Onsager's lower bound for Pa³³⁺

The protactinium ion Pa³³⁺ has 58 electrons and a fixed nucleus, with H = Σᵢ(−½∇ᵢ² − 91/rᵢ) + W (continuum, nonrelativistic, atomic units), where W sums 1/rᵢⱼ over 1653 pairs. Bound its lowest energy E by replacing W with a one-electron potential.

Bounds are rounded outwards (lower ones down, upper ones up). Gaps and percentages come from the printed numbers.

The Hartree–Fock determinant [Kr] 4d¹⁰ 4f¹² ³H gives E ≤ −24487. Its repulsion, 6857, is a spherical Hartree energy of 7243 less X = 386 for exchange and self-interaction. Dropping W leaves hydrogenic shells with 2, 8, 18 and 30 electrons, so E ≥ −91²(2/2 + 8/8 + 18/18 + 30/32) ≥ −32607.

Smear each electron into a unit cloud ∝ exp(−|x − xᵢ|²/s²). By Newton's theorem two clouds repel by at most 1/rᵢⱼ, and the 58 clouds minus any screening charge σ have positive Coulomb energy, a square that we drop. If σ is a sum of Gaussians with charges q and radii a,

W ≥ Σᵢu(rᵢ) − D,  u(r) = Σq erf(r/√(a² + s²))/r − 1/(√(2π)s),  D = ΣΣqq′/√(π(a² + a′²)).

The electrons are now independent, so E is at least the sum of the 58 lowest levels of −½∇² − 91/r + u, less D. One Gaussian, with q = 50.3, a = 0.16 and s = 0.045, makes u = 50.3 erf(r/√0.027625)/r − 1/(0.045√(2π)) and D = 50.3²/(0.16√(2π)) ≤ 6308.50. Sturm counts bound the levels from below, per electron: 1s² −3809.37, 2s² −722.02, 2p⁶ −716.67, 3s² −208.17, 3p⁶ −200.33, 3d¹⁰ −182.84, 4s² −93.30, 4p⁶ −89.00, 4d¹⁰ −79.85, 4f¹² −64.67, so E ≥ −19104.66 − 6308.50 ≥ −25414.

Mean radii run from 0.017 to 0.36, so let each electron take, at each r, the allowed s that makes u largest. Each row refits the parameters (the first four rows start from the later ones), and its gap is measured from −24487.

Gaussians in σ | total charge | allowed widths | E ≥ | gap | gap/X | seconds
1 | 50.3 | 0.045 | −25414 | 927 | 2.40 | 0.4
4 | 58.18 | 0.038 | −25146 | 659 | 1.71 | 0.7
4 | 57.9 | 0.023, 0.067 | −24951 | 464 | 1.20 | 0.8
4 | 57.88 | 0.019, 0.041, 0.09 | −24902 | 415 | 1.08 | 0.9
1 | 49.3 | all | −25248 | 761 | 1.97 | 0.4
2 | 56.3 | all | −24885 | 398 | 1.03 | 0.4
3 | 57.6 | all | −24857 | 370 | 0.959 | 1
4 | 57.7 | all | −24855 | 368 | 0.953 | 2

Of the first row's gap, more Gaussians alone remove 29%, free widths alone 18%, and both 60%.

With the single width 0.038, (q, a) = (0.88, 0.041), (4.1, 0.048), (16, 0.1), (37.2, 0.29) gives D ≤ 6852.05 and, per electron, the lower bounds 1s² −3750.25, 2s² −691.16, 2p⁶ −678.95, 3s² −204.34, 3p⁶ −195.44, 3d¹⁰ −175.44, 4s² −82.37, 4p⁶ −78.00, 4d¹⁰ −69.04, 4f¹² −56.54, so E ≥ −18293.86 − 6852.05 ≥ −25146.

The last row's (q, a) = (1.7, 0.016), (5.5, 0.045), (15.1, 0.11), (35.4, 0.29) gives D ≤ 7088.18 (the unrounded sum of self-energies near 72.1, 268, 827, 1724 and cross terms near 221, 261, 234, 788, 749, 1945). At a few radii, with one term for each Gaussian and the smeared electron's self-energy last, adding the terms as rounded:

r | best s | u(r) | screened charge 91 − ru
0.01 | 0.011 | 91 + 132 + 154 + 138 − 36 = 479 | 86.2
0.02 | 0.014 | 69 + 124 + 152 + 137 − 28 = 454 | 81.9
0.05 | 0.023 | 33.6 + 92.2 + 142.2 + 136.0 − 17.3 = 386.7 | 71.7
0.1 | 0.036 | 17.0 + 54.2 + 117.5 + 131.5 − 11.1 = 309.1 | 60.1
0.2 | 0.062 | 8.5 + 27.5 + 73.6 + 116.8 − 6.4 = 220.0 | 47.0
0.5 | 0.15 | 3.40 + 11.00 + 30.20 + 68.65 − 2.66 = 110.59 | 35.7
1 | 0.40 | 1.70 + 5.50 + 15.09 + 35.25 − 1.00 = 56.54 | 34.5

Its lowest levels, beside those of the bare nucleus:

subshell | electrons | −91²/2n² | level ≥ | running sum
1s | 2 | −4141 | −3678.66 | −7357.32
2s | 2 | −1035 | −674.31 | −8705.94
2p | 6 | −1035 | −655.45 | −12638.64
3s | 2 | −460 | −199.66 | −13037.96
3p | 6 | −460 | −190.10 | −14178.56
3d | 10 | −460 | −171.78 | −15896.36
4s | 2 | −259 | −77.49 | −16051.34
4p | 6 | −259 | −72.98 | −16489.22
4d | 10 | −259 | −64.46 | −17133.82
4f | 12 | −259 | −52.73 | −17766.58

So E ≥ −17766.58 − 7088.18 ≥ −24855, and the gap of 368 is 1.5% of the upper bound's size and 5.4% of the repulsion. Deleting each Gaussian in turn, without refitting, costs 71, 329, 1055 and 1895.

Evaluating each step in the determinant splits the gap (uncertified):

source | first row | last row
smearing | 401 | 161
square: clouds about their spherical mean | 264 | 203
square: that mean minus σ | 223 | 1
the rest: orbital relaxation, mesh and rounding | 39 | 3

The hole energy, u minus the potential of σ, stands in for exchange. Per electron:

orbital | ⟨r⟩ | s there | exchange | hole energy | ratio
1s | 0.017 | 0.013 | −32.0 | −48.8 | 1.5
2s | 0.070 | 0.028 | −13.4 | −23.2 | 1.7
2p | 0.059 | 0.025 | −13.3 | −25.7 | 1.9
3s | 0.17 | 0.054 | −6.84 | −12.4 | 1.8
3p | 0.16 | 0.051 | −6.71 | −13.1 | 2.0
3d | 0.14 | 0.046 | −6.57 | −13.8 | 2.1
4s | 0.36 | 0.10 | −3.62 | −6.67 | 1.8
4p | 0.36 | 0.10 | −3.47 | −6.77 | 2.0
4d | 0.35 | 0.10 | −3.21 | −6.80 | 2.1
4f | 0.33 | 0.095 | −2.93 | −6.77 | 2.3

Summed over the determinant's electrons, hole energies overshoot exchange by 34, 94, 122 and 108 in shells n = 1, 2, 3 and 4. The gap is 7.3 times the 4f orbital's binding energy, 50.6, far too coarse for ionization energies.